Weighted clusters for the spin-1/2 Heisenberg model on the triangle-decorated square lattice, J = (1, 1)

Spins 1/2 sit on the infinite square lattice with an extra site joined to both ends of every bond. Its 2D cell has three sites (A, B1, B2), and A(1,0) is A shifted by (1,0) cells. Each cell's six bonds form two symmetry classes:
class 1, J₁ = 1: A–A(1,0), A–A(0,1) (original bonds, making a connected net)
class 2, J₂ = 1: A–B1, A–B1(0,1), A–B2, A–B2(1,0) (making a connected net)
H = Σ J Sᵢ·Sⱼ counts each bond once, with ħ = 1. Bound the ground-state energy per site, e.

Bounds are rounded outwards (lower ones down, upper ones up), and a tiny safety margin can shift even round values. Gaps and percentages come from the printed numbers.

Let c₁, c₂ be the means of ⟨S·S⟩ over each class. Then e = (2/3)c₁ + (4/3)c₂. Adding angular momenta shows c₁ + 2c₂ ≥ −3/4 on a triangle (A, B1, A(0,−1)). Multiplying by 2/3 gives e ≥ −0.5000.

Any state bounds e from above. These repeat a unit along the given cell vectors, perhaps with commuting or disjoint gates on top, so that interval arithmetic can evaluate them on the infinite lattice.
optimized unit | repeated by | e ≤
six unentangled spins | (1,1) (1,−1) | −0.25 + 10⁻⁶
six spins with 12 commuting gates exp(−iθSᶻSᶻ), one a bond, in local axes | (1,1) (1,−1) | −0.3699
one 12-site cluster | (2,0) (1,−2) | −0.3827
one 12-site cluster joined by two 4-site gates | (2,0) (1,−2) | −0.3993

For Anderson's cluster bound, spread one cell's total couplings, 2 for c₁ and 4 for c₂, over the matching terms in a cluster, to make an operator W. Averaged over its symmetry copies, ⟨W⟩ = 3e in the ground state, so e ≥ λ/3 for its lowest eigenvalue λ. The weights can be tuned, and other terms added with weights that cancel over equivalent places, since neither changes that average. These are six of 50 clusters tried with tuned weights, each the best trade-off of bound and simplicity in its size range, except III, picked as a weaker contrast:
I, a triangle with one of its twelve neighbours: A, B1, A(0,−1), B2(0,−1)
II, A with seven of its eight neighbours: A, B2, A(−1,0), B2(1,0), B1, B1(0,1), A(0,1), A(0,−1)
III, a class-1 square with four of its 20 neighbours: A, A(1,0), A(1,1), A(0,1), B1(0,1), B2(1,0), B1(1,1), B2(1,1)
IV, A with its eight neighbours: A, B1, B2, B1(0,1), B2(1,0), A(1,0), A(−1,0), A(0,1), A(0,−1)
V, A with its eight neighbours and four further sites: A, B1, B2, B1(0,1), B2(1,0), A(1,0), A(−1,0), A(0,1), A(0,−1), B1(0,−1), B2(−1,0), B1(0,2), B2(2,0)
VI, a class-1 bond with twelve of its 13 neighbours and two further sites: A, A(1,0), B2, B2(2,0), A(−1,0), A(2,0), A(0,1), A(0,−1), A(1,1), A(1,−1), B2(1,1), B2(1,−1), B1, B1(1,0), B1(0,1), B1(1,1)

The table has certified lower bounds on e, with the number of free weights in brackets. The gap is from a row's best bound to the best trial state's energy, relative to that energy's magnitude, 0.3993.
cluster | sites | bonds by class | equal weights | tuned weights | added pair terms | added four-site terms | gap | seconds
I | 4 | 1+3 | −0.6925 | −0.5001 (2) | none free | none free | 25% | <0.1
II | 8 | 3+7 | −0.5747 | −0.4367 (5) | −0.4304 (10) | −0.4267 (62) | 6.9% | 0.3
III | 8 | 4+8 | −0.5001 | none free | none free | none free | 25% | <0.1
IV | 9 | 4+8 | −0.5001 | −0.4229 (1) | none free | none free | 5.9% | 0.1
V | 13 | 4+12 | −0.5719 | −0.4225 (2) | −0.4214 (4) | −0.4192 (10) | 5.0% | 2
VI | 16 | 9+16 | −0.5163 | −0.4594 (7) | −0.4549 (21) | not run | 14% | 25
On V, tuned weights close 87% of the gap from −0.5719, added pair terms 0.64% and added four-site terms 1.3%. The 13 sites of V beat the 16 of VI by 0.0357.

Number the sites of IV from 1 to 9. Each row's terms share its weight evenly.
for | terms | equal weight | mean in a ground state of that W | tuned weight
c₁ | 1–6, 1–7, 1–8, 1–9 | 2 | −0.100 | 2
c₂ | 1–2, 1–3, 1–4, 1–5 | 2 | −0.100 | 2.899
c₂ | 2–9, 3–7, 4–8, 5–6 | 2 | −0.550 | 1.101
Equal weights let c₂ be −0.550 on 2–9 but −0.100 on the equivalent 1–2. Tuning gives these two terms the weights 0.28 and 0.72, and both means become −0.310 in a mixture of the tuned W's lowest states. For total Sᶻ = 3/2, 5/2, 7/2, 9/2, W's lowest levels are −1.2687, −1.2687, −1.2687, 1.5000, and no other sector goes below the least of them. With these rounded weights, interval Cholesky factorization proves W ≥ −1.2687, so e ≥ −0.4229.

The best lower bound is the table's entry for V with added four-site terms, whose certificate isn't printed. So −0.4192 ≤ e ≤ −0.3993, which is 0.1493 to 0.1692 below the unentangled state's −0.25. Diagonalizing 18 sites with periods (2,−2) (1,2) gives an uncertified −0.4087.
uncertified mean | optimum of cluster V | best trial state | difference × coefficient in e
c₁ | −0.0318 | 0.0596 | 0.0609
c₂ | −0.2984 | −0.3293 | −0.0412
The last column adds up to 0.0197, which differs from cluster V's gap of 0.0199 owing to rounding.

Retuning cluster V, without added terms, at other values of J₂ gives these bounds, beside its uncertified means:
J₂ | e ≥ | c₁ | c₂
0.25 | −0.2598 | −0.36 | −0.06
0.5 | −0.2868 | −0.33 | −0.10
0.75 | −0.3334 | −0.20 | −0.20
1.25 | −0.5302 | 0.04 | −0.33
1.5 | −0.6437 | 0.07 | −0.35
2 | −0.8787 | 0.11 | −0.36
Used as a trial state at another J₂, the original ground state has energy e + ((4/3)c₂)(J₂ − 1), which can't be below that row's bound. Since e ≤ −0.3993, J₂ = 2 gives c₂ ≥ (−0.8787 + 0.3993)/(4/3) ≥ −0.360 and J₂ = 0.75 gives c₂ ≤ (−0.3334 + 0.3993)/(−1/3) ≤ −0.197.